Bound states of a network with one attractive vertex and one lead

The wires are AB, AC, BD, CD, CE, EF of length 1. A half-infinite lead starts at C. A continuous ψ has the energy ∫ψ′² + Σαψ(vertex)², with α = −1/2 at D; α = 0 at C; α = 1 at B; α = 2 at E and F; α = 3 at A. Count the levels λ = −κ² below the continuum, and bound them.

Bounds on λ and κ are rounded outwards (lower ones down, upper ones up).

For given vertex values, named after the vertices, the least energy is approached with ψ linear on the wires and nearly constant on the leads:

5A² + 3B² + 3C² + 3D²/2 + 4E² + 3F² − 2AB − 2AC − 2BD − 2CD − 2CE − 2EF
= 3(F − E/3)² + (11/3)(E − 3C/11)² + 5(A − B/5 − C/5)² + (14/5)(B − C/14 − 5D/14)² + (387/154)(C − 55D/129)² + (59/86)D².

No square is negative, so nothing lies below zero.

Cutting every wire at its midpoint lowers all levels, and forcing ψ = 0 at a vertex's neighbours raises the lowest. Either way, each attractive vertex is left at the centre of a star, whose κ solves one equation.

vertex | cut star | pinned star
D | κ[2 tanh(κ/2)] = 1/2, κ ≤ 0.723 | unbound: Σ1/ℓ = 2 ≥ 1/2

So the stars only exclude levels below −0.523.

With R the inverse of the zero-energy form's matrix, changing one α by −1/Rᵥᵥ makes that form singular, and a level passes through zero.

vertex | α | Rᵥᵥ | the count becomes
A | 3 | 16/59 | 1 for α < −11/16 ≈ −0.688
B | 1 | 307/531 | 1 for α < −224/307 ≈ −0.730
C | 0 | 352/531 | 1 for α < −531/352 ≈ −1.51
D | −1/2 | 86/59 | 1 for α < −51/43 ≈ −1.19
E | 2 | 19/59 | 1 for α < −21/19 ≈ −1.11
F | 2 | 196/531 | 1 for α < −139/196 ≈ −0.709